Barta's rule for hard-core bosons on a trigonal bipyramid

The bonds ⟨ij⟩ are 1–2, 1–3, 1–4, 1–5, 2–3, 2–4, 2–5, 3–4, 3–5. N bosons, at most one to a site, have H = Σ [V nᵢnⱼ + t(bᵢ†bⱼ + bⱼ†bᵢ)]. Does Barta's rule, that E₀ ≥ min Hψ/ψ for positive ψ, apply to the lowest level E₀ of the sector named? Enclose that level.
  (a) N = 3; t = 3; V = 1; even under the site swap (1 2)(4 5) and even under the site swap (1 2)
  (b) N = 3; t = 1 on 1–2, 1–3, 2–3 and 3 elsewhere; V = 6 on 1–2, 1–3, 2–3 and 1 elsewhere; even under the site swap (1 2)(4 5) and even under the site swap (1 2)
  (c) N = 3; t = 1; V = −1; even under the site swap (1 2)(4 5) and even under the site swap (1 2)

Bounds are rounded outwards (lower ones down, upper ones up). Percentages come from the rounded numbers as printed.

(a) The amplitudes (with their weights) are ψ₁ on 11100 (1), ψ₂ on 11010 (2), ψ₃ on 10110 (4), ψ₄ on 10011 (2), ψ₅ on 00111 (1). The weight w counts the configurations that share an amplitude, up to a sign. H is symmetric for the squared norm Σ wψ², and ⟨H⟩ = Σ wψ(Hψ)/Σ wψ². Now
  (Hψ)₁ = 3ψ₁ + 6ψ₂ + 12ψ₃
  (Hψ)₂ = 3ψ₁ + 3ψ₂ + 6ψ₃ + 6ψ₄
  (Hψ)₃ = 3ψ₁ + 3ψ₂ + 6ψ₃ + 3ψ₄ + 3ψ₅
  (Hψ)₄ = 6ψ₂ + 6ψ₃ + 5ψ₄ + 3ψ₅
  (Hψ)₅ = 12ψ₃ + 6ψ₄ + 2ψ₅
The rule needs every off-diagonal element of H to be negative or zero. Around ψ₂ → ψ₁ → ψ₃ → ψ₂ the elements are 3, 12, 3. An odd number are positive, and changing the signs of amplitudes keeps the elements' product. So they cannot all be made negative, and the rule does not apply.

For an upper bound, ψ = (0, 4, −2, −3, 6) has Hψ = (0, −18, 9, 15, −30) and ⟨H⟩ = (−144 − 72 − 90 − 180)/(32 + 16 + 18 + 36) = −81/17 ≤ −4.7647. Yet (1, 1, 1, 1, 1) goes to (21, 18, 18, 20, 20), from which the rule would give the false E₀ ≥ 18.

Making every off-diagonal element negative can only lower E₀, as replacing ψ by |ψ| shows, and then the rule holds. That matrix maps (9, 8, 6, 7, 9) to (−93, −81, −63, −76, −96), so E₀ ≥ −76/7 ≥ −10.8572. Completing squares keeps the signs:
  ⟨ψ|H + 5|ψ⟩ = (1/2)(4ψ₁ + 3ψ₂ + 6ψ₃)² + (1/7)(12ψ₃ + 6ψ₄ + 7ψ₅)² + (1/46)(23ψ₂ + 6ψ₃ + 24ψ₄)² + (2/7567)(−57ψ₃ + 94ψ₄)² + (178/47)ψ₃² ≥ 0,
so E₀ ≥ −5.

Hence −5 ≤ E₀ ≤ −4.7647, a gap of 3.5% of the trial energy's depth below the best unsymmetrized configuration (at 2). Numerically (uncertified) E₀ ≈ −4.7720, so the lower bound has 97% of the slack.

(b) Now
  (Hψ)₁ = 18ψ₁ + 6ψ₂ + 12ψ₃
  (Hψ)₂ = 3ψ₁ + 8ψ₂ + 2ψ₃ + 6ψ₄
  (Hψ)₃ = 3ψ₁ + ψ₂ + 9ψ₃ + 3ψ₄ + 3ψ₅
  (Hψ)₄ = 6ψ₂ + 6ψ₃ + 3ψ₄ + ψ₅
  (Hψ)₅ = 12ψ₃ + 2ψ₄ + 2ψ₅
Around ψ₂ → ψ₁ → ψ₃ → ψ₂ the elements are 3, 12, 1, so again the rule does not apply.

For an upper bound, ψ = (6, −7, −7, 12, 12) has Hψ = (−18, 20, 20, −36, −36) and ⟨H⟩ = (−108 − 280 − 560 − 864 − 432)/(36 + 98 + 196 + 288 + 144) = −374/127 ≤ −2.9448. Yet (3, 2, 2, 1, 1) goes to (90, 35, 35, 28, 28), from which the rule would give the false E₀ ≥ 35/2.

With its off-diagonal elements made negative, H maps (4, 5, 5, 8, 10) to (−18, −30, −26, −46, −56), so E₀ ≥ −6. Better,
  ⟨ψ|H + 3|ψ⟩ = (1/5)(12ψ₃ + 2ψ₄ + 5ψ₅)² + (3/7)(7ψ₁ + 2ψ₂ + 4ψ₃)² + (2/35)(15ψ₂ + 9ψ₃ + 14ψ₄)² + (1/91)(26ψ₂ − 25ψ₃)² + (11/13)ψ₃² ≥ 0,
so E₀ ≥ −3.

Hence −3 ≤ E₀ ≤ −2.9448, a gap of 1.1% of the trial energy's depth below the best unsymmetrized configuration (at 2). Numerically E₀ ≈ −2.9451, so the lower bound has over 99% of the slack.

(c) Now
  (Hψ)₁ = −3ψ₁ + 2ψ₂ + 4ψ₃
  (Hψ)₂ = ψ₁ − 3ψ₂ + 2ψ₃ + 2ψ₄
  (Hψ)₃ = ψ₁ + ψ₂ − 2ψ₃ + ψ₄ + ψ₅
  (Hψ)₄ = 2ψ₂ + 2ψ₃ − ψ₄ + ψ₅
  (Hψ)₅ = 4ψ₃ + 2ψ₄ − 2ψ₅
Around ψ₂ → ψ₁ → ψ₃ → ψ₂ the elements are 1, 4, 1, so again the rule does not apply.

For an upper bound, ψ = (11, −4, −4, 3, 3) has Hψ = (−57, 21, 21, −16, −16) and ⟨H⟩ = (−627 − 168 − 336 − 96 − 48)/(121 + 32 + 64 + 18 + 9) = −1275/244 ≤ −5.2254. Yet (2, 2, 2, 3, 3) goes to (6, 6, 6, 8, 8), from which the rule would give the false E₀ ≥ 8/3.

With its off-diagonal elements made negative, H maps (8, 7, 5, 5, 6) to (−58, −49, −36, −35, −42), so E₀ ≥ −29/4 = −7.25. Better,
  ⟨ψ|H + 16/3|ψ⟩ = (2/15)(6ψ₃ + 3ψ₄ + 5ψ₅)² + (1/21)(7ψ₁ + 6ψ₂ + 12ψ₃)² + (1/105)(15ψ₂ + 6ψ₃ + 28ψ₄)² + (1/147)(−3ψ₂ + 14ψ₃)² + (110/147)ψ₂² ≥ 0,
so E₀ ≥ −16/3.

Hence −5.3334 ≤ E₀ ≤ −5.2254, a gap of 4.9% of the trial energy's depth below the best unsymmetrized configuration (at −3). Numerically E₀ ≈ −5.2261, so the lower bound has over 99% of the slack.